Delsarte–Yudin bounds for 103 particles on the sphere S³ with the Yukawa repulsion exp(−2.5r)/r

N = 103 classical particles lie on the unit sphere in ℝ⁴, and r is the chord between two. The energy E sums exp(−2.5r)/r over all 5253 pairs, and E₀ is its minimum.

Bounds are rounded outwards (lower ones down, upper ones up). Gaps come from the printed bounds, and shares of the gap are rounded so that they add up.

Write exp(−2.5r)/r as f(t), with t = x·y = 1 − r²/2. The zonal polynomials of S³ are P₁ = t, P₂ = (4t² − 1)/3, P₃ = 2t³ − t, P₄ = (16t⁴ − 12t² + 1)/5, P₅ = (16t⁵ − 16t³ + 3t)/3, P₆ = (64t⁶ − 80t⁴ + 24t² − 1)/7, … By the addition theorem, each structure factor S_k = 1 + (2/103) Σ_pairs P_k(t) is a sum of squares. For h = Σ c_k P_k,
E = 5304.5 c₀ − 51.5 h(1) + Σ_pairs (f − h) + 51.5 Σ_(k≥1) c_k S_k,
so E₀ ≥ 5304.5 c₀ − 51.5 h(1) if h ≤ f and c₁, c₂, … ≥ 0.

Where should h touch f? The uniform moments are ⟨t^j⟩ = 0, 1/4, 0, 1/8, 0, 5/64, 0, 7/128, 0, … If S₁ to S_m vanished, a particle's 102 partners would have Σ t^j = 103⟨t^j⟩ − 1 = −1, 99/4, −1, 95/8, −1, 451/64, −1, 593/128, −1, … up to j = m. Rule m, the Gauss or Radau quadrature for these sums, puts w partners at each root t of a polynomial. As f's derivatives are nonnegative, its Hermite interpolant there is an h ≤ f. Each has c_k ≥ 0, and proves E₀ ≥ 51.5 Σ w f. The last column is the rule's own 1 + Σ w P_(m+1)(t), which no real configuration can make negative. The table skips some m, and its entries are calculated from the unrounded t and w.
m | polynomial | t (w) | f(t) | lower bound | S_(m+1)
1 | 102t + 1 | −0.010 (102) | 0.02016 | 105 | −33
2 | (t + 1)(404t − 95) | −1 (20.23), 0.235 (81.77) | 0.003369, 0.03672 | 158 | −36
3 | 392t² + 12t − 95 | −0.508 (50.43), 0.477 (51.57) | 0.007496, 0.07588 | 220.9 | −19
4 | (t + 1)(570t² − 166t − 95) | −1 (7.15), −0.288 (56.26), 0.579 (38.59) | 0.003369, 0.01127, 0.1099 | 252.3 | −20
5 | 178t³ + 12t² − 85t − 2 | −0.714 (24.89), −0.023 (50.32), 0.670 (26.79) | 0.005275, 0.01955, 0.1616 | 280.3 | −12
7 | 1168t⁴ + 160t³ − 816t² − 60t + 63 | −0.816 (13.44), −0.336 (35.54), 0.261 (36.69), 0.754 (16.34) | 0.004471, 0.01028, 0.03938, 0.2469 | 304.08 | −7.5
8 | (t + 1)(1680t⁴ − 352t³ − 1008t² + 132t + 63) | −1 (1.73), −0.699 (19.52), −0.204 (35.16), 0.340 (31.6), 0.773 (13.99) | 0.003369, 0.005404, 0.01331, 0.04923, 0.2754 | 308.36 | −6.5
9 | 256t⁵ + 80t⁴ − 224t³ − 48t² + 36t + 3 | −0.878 (7.51), −0.542 (22.99), −0.078 (32.13), 0.401 (26.91), 0.785 (12.46) | 0.004060, 0.007055, 0.01733, 0.05920, 0.2959 | 310.55 | −2.3
10 | (t + 1)(2112t⁵ + 240t⁴ − 1760t³ − 144t² + 264t + 9) | −1 (0.81), −0.813 (10.27), −0.473 (23.23), −0.034 (30.21), 0.418 (25.37), 0.787 (12.12) | 0.003369, 0.004498, 0.007984, 0.01910, 0.06243, 0.3006 | 310.93 | 2.7
At m = 11, 768t⁶ + 1344t⁵ − 400t⁴ − 1120t³ − 48t² + 168t + 9 has a root outside (−1, 1). Rule 10 has S₁₂ = 10, S₁₃ = −3.0, S₁₄ = −3.1, S₁₅ = 1.2, S₁₆ = 1.3.

For an explicit h of degree 5, round the nodes to −0.7, −0.7, 0, 0, 0.7, 0.7 (doubled where h is tangent). Calculated unrounded and shown to 5 decimals, f's divided differences are
order 0: 0.0054, 0.0054, 0.02061, 0.02061, 0.18617, 0.18617
order 1: 0.00891, 0.02173, 0.04673, 0.23652, 0.91116
order 2: 0.01831, 0.03572, 0.27113, 0.96377
order 3: 0.02487, 0.16815, 0.98948
order 4: 0.10234, 0.58667
order 5: 0.34595
h = 0.0054 + 0.00891(t + 0.7) + 0.01831(t + 0.7)² + 0.02487(t + 0.7)²t + 0.10234(t + 0.7)²t² + 0.34595(t + 0.7)²t²(t − 0.7)
= 0.02061 + 0.04673t − 0.01538t² − 0.00137t³ + 0.34451t⁴ + 0.34595t⁵
= 0.05982 + 0.15416 P₁ + 0.18225 P₂ + 0.17229 P₃ + 0.10766 P₄ + 0.06487 P₅.
Here f − h = (t + 0.7)²t²(t − 0.7)² f⁽⁶⁾(ξ)/720 ≥ 0, h(1) = 0.741 and E₀ ≥ 279.

Rule 10 violates S₁₃ ≥ 0. Linear programs go further, with h ≤ f proved in interval arithmetic.
degree | k > 10 held at S_k ≈ 0 | nearest shells t (w) with w ≥ 0.01, uncertified | lower bound | next S_k ≤ −0.002 (k ≤ 30) | seconds
13 | 13 | −0.027 (29.69), 0.42 (25.17), 0.788 (12.09) | 310.95 | S₁₄ = −5.7 | 0.09
14 | 13, 14 | 0.016 (25.14), 0.427 (24.22), 0.788 (11.98) | 311.041 | S₁₅ = −4.4 | 0.1
15 | 13, 14, 15 | 0.108 (16.3), 0.439 (22.49), 0.789 (11.85) | 311.126 | S₁₆ = −3.4 | 0.08
16 | 13, 14, 15, 16 | 0.199 (12.92), 0.452 (20.08), 0.79 (11.74) | 311.189 | S₁₇ = −2.3 | 0.1
30 | 13, 14, 15, 16, 17, 21, 25, 26, 27 | 0.279 (12.84), 0.469 (16.63), 0.79 (11.65) | 311.233 | – | 0.1

The best of 1000 numerical descents has, numerically, 21 kinds of site, with t from −1 to 0.839. Its verified energy gives 311.233 ≤ E₀ ≤ 311.973. Random positions average 458.1, so the correlation energy (the amount that the upper bound saves) is 146.1. Relative to the correlation energy, the gap is 142% at degree 1, 105% at 2, 62% at 3, 41% at 4, 22% at 5, 5.4% at 7, 2.5% at 8, 0.97% at 9, 0.71% at 10, 0.70% at 13, 0.64% at 14, 0.58% at 15, 0.54% at 16 and 0.51% at 30.

Of the remaining gap of 0.740, Σ (f − h) supplies 52.9% (all shares are uncertified, and from unrounded values). Here the trial's pairs are assigned to the relaxed optimum's nearest shell in t, for the first 7 of 10:
r | partners, relaxed | partners, trial | share of gap
0.647 | 11.6 | 12.04 | 49.4%
1.030 | 16.6 | 17.11 | 2.8%
1.201 | 12.8 | 13.4 | 0.5%
1.437 | 18.8 | 14.87 | 0.1%
1.526 | 8.78 | 12.23 | under 0.1%
1.646 | 8.26 | 7.48 | under 0.1%
1.758 | 12.9 | 10.82 | under 0.1%
The S_k supply 47.1%, with 9.4% from those that the next table leaves out. Forbidding P_k at degree 30 adds the last column to the relative gap. A 0 means zero within the solvers' tolerance.
k | c_k | relaxed S_k | trial S_k | share of gap | loss
1 | 0.186 | 0 | 4.5×10⁻⁷ | under 0.1% | 187%
2 | 0.248 | 0 | 0.00027 | 0.5% | 127%
8 | 0.0388 | 0 | 0.010 | 2.7% | 4.3%
9 | 0.0160 | 0 | 0.12 | 13.5% | 1.4%
10 | 0.00395 | 0 | 0.60 | 16.5% | 0.016%
11 | 0 | 5.4 | 4.7 | 0% | 0
12 | 0 | 3.5 | 2.7 | 0% | 0
13 | 0.00148 | 0 | 0.44 | 4.5% | 0.099%

No slack term can exceed the gap, so a ground state has every r ≥ 0.27 (by interval bounds on the last f − h; the trial's least is 0.568) and S₁ ≤ 0.740/(51.5c₁) ≤ 0.078, or |Σx| ≤ 2.9.